Closed-walk bounds for the Γ-matrix Kitaev model on a 1/8-depleted square lattice, K = (1, 1, 1)

Spins 3/2, each with five anticommuting Hermitian matrices Γ that square to 1, sit on an infinite square lattice with 1/8 of its sites removed. Its 2D cell has seven sites (A1, A2, B, C1 to C4), and C3(0,1) is C3 shifted by (0,1) cells. Each cell's twelve bonds form three symmetry classes:
class 1, K₁ = 1: A1–C1, A1–C2, A2–C3, A2–C4 (making three-site paths)
class 2, K₂ = 1: B–C1, B–C2, B–C3(0,1), B–C4(0,1) (making four-arm stars)
class 3, K₃ = 1: A1–C3, A1–C4(−1,0), A2–C1, A2–C2(1,0) (making three-site paths)
A site uses a different Γ for each of its bonds in H = Σ K ΓᵢΓⱼ. Bound the ground-state energy per site, e, without assuming a flux sector.

Bounds are rounded outwards (lower ones down, upper ones up), and any percentage after “over” down. Gaps come from the printed bounds.

Kitaev's mapping turns H into free Majorana fermions with conserved bond signs uᵢⱼ = −uⱼᵢ = ±1. For the best signs, e = −⟨|ε|⟩/2, averaged over the eigenvalues ε of Mᵢⱼ = iKuᵢⱼ. Row sums show |ε| ≤ 4. The moments μₙ = ⟨εⁿ⟩ count closed walks, and odd loops cancel against their reverses. Let w₁, w₂, w₃ be the mean product of iu around these loops, from −1 (π flux) to 1:
w₁: A1–C1–B–C2, two squares a cell
w₂: A1–C1–A2–C3, two squares a cell
w₃: A1–C2–B–C1–A2–C3, four hexagons a cell
With ΣK² = 4 at A1, 4 at B and 3 at C1,
  μ₂ = 24/7
  μ₄ = 144/7 + (16/7)w₁ + (16/7)w₂
  μ₆ = 144 + (240/7)w₁ + (240/7)w₂ + (48/7)w₃
  μ₈ = 7664/7 + (2784/7)w₁ + (2784/7)w₂ + (1024/7)w₃ + (176/7)v
where −1 ≤ v ≤ 1 averages the eight further loops a cell that 8 steps can trace.

Per cell, M maps the amplitudes of four C sites onto only three A and B sites, so 1/7 of the modes are zero in every sector. Leaving those out makes μ₀ = 6/7. Cauchy–Schwarz gives e ≥ −√(μ₀μ₂)/2 ≥ −0.8572. An even polynomial that touches t = |ε| from above at 3/2 and 5/2 uses more:
  17775 + 15244t² − 1328t⁴ + 64t⁶ − 30720t = (2t − 3)²(2t − 5)²(79 + 32t + 4t²) ≥ 0.
Averaging gives 30720⟨|ε|⟩ ≤ 49398 − (5888/7)w₁ − (5888/7)w₂ + (3072/7)w₃, which is at most 360634/7, at w₁ = −1, w₂ = −1 and w₃ = 1. So e ≥ −180317/215040 > −0.8386.

For a trial sector, take u = 1 along each bond as listed, but −1 on A1–C2, A2–C4, B–C3(0,1), A1–C3 and A1(0,1)–C1(0,1), repeated by (1,1) and (1,−1). Then w₁ = −1, w₂ = −1 and w₃ = 1, and this sector has μ₄ = 16 and μ₆ = 576/7. Hölder's inequality gives e ≤ −√(μ₂³/μ₄)/2 ≤ −0.7935, and polynomials under |ε| of degree at most 8, 12 and 60 give −0.8338, −0.8376 and −0.8376. An uncertified band sum is −0.8377.

Any even polynomial above |ε| on [0, 4] bounds e from below once every loop is given its worst flux. A linear program picks one of each degree, and Sturm's theorem checks it. The last two columns describe the uncertified optimum, and like the gap they use the loop relations.
degree | loop types | e ≥ | with loop relations | relative gap to −0.8376 | touches at t | w₁, w₂, w₃
2 | 0 | −0.8572 | −0.8572 | 2.3% | 2.0 | –
4 | 2 | −0.8491 | −0.8491 | 1.4% | 1.9, 4.0 | −1, −1
6 | 3 | −0.8383 | −0.8383 | 0.084% | 1.5, 2.4 | −1, −1, 1
8 | 8 | −0.8383 | −0.8381 | 0.060% | 1.5, 2.4, 4.0 | −1, −1, 1
10 | 17 | −0.8383 | −0.8377 | 0.012% | 1.4, 2.0, 2.4 | −1, −1, 1
12 | 64 | −0.8383 | −0.8377 | 0.012% | 1.4, 2.0, 2.4 | −1, −1, 1
14 | 188 | −0.8383 | −0.8377 | 0.012% | 1.4, 2.0, 2.4 | −1, −1, 1
The 11192 loop relations at degree 14 are among the linear inequalities that follow when two loops' signs fix that of a third.

The best lower bound is the table's entry for degree 10 with loop relations, from a separate polynomial that isn't printed. So −0.8377 ≤ e ≤ −0.8376. At degree 14 with the loop relations, w₁ ≥ −0.99 would force e ≥ −0.8375, so over 99% of those squares have π flux; and w₂ ≥ −0.99 would force e ≥ −0.8375, so over 99% of those squares have π flux; and w₃ ≤ 0.99 would force e ≥ −0.8375, so over 99% of those hexagons have zero flux.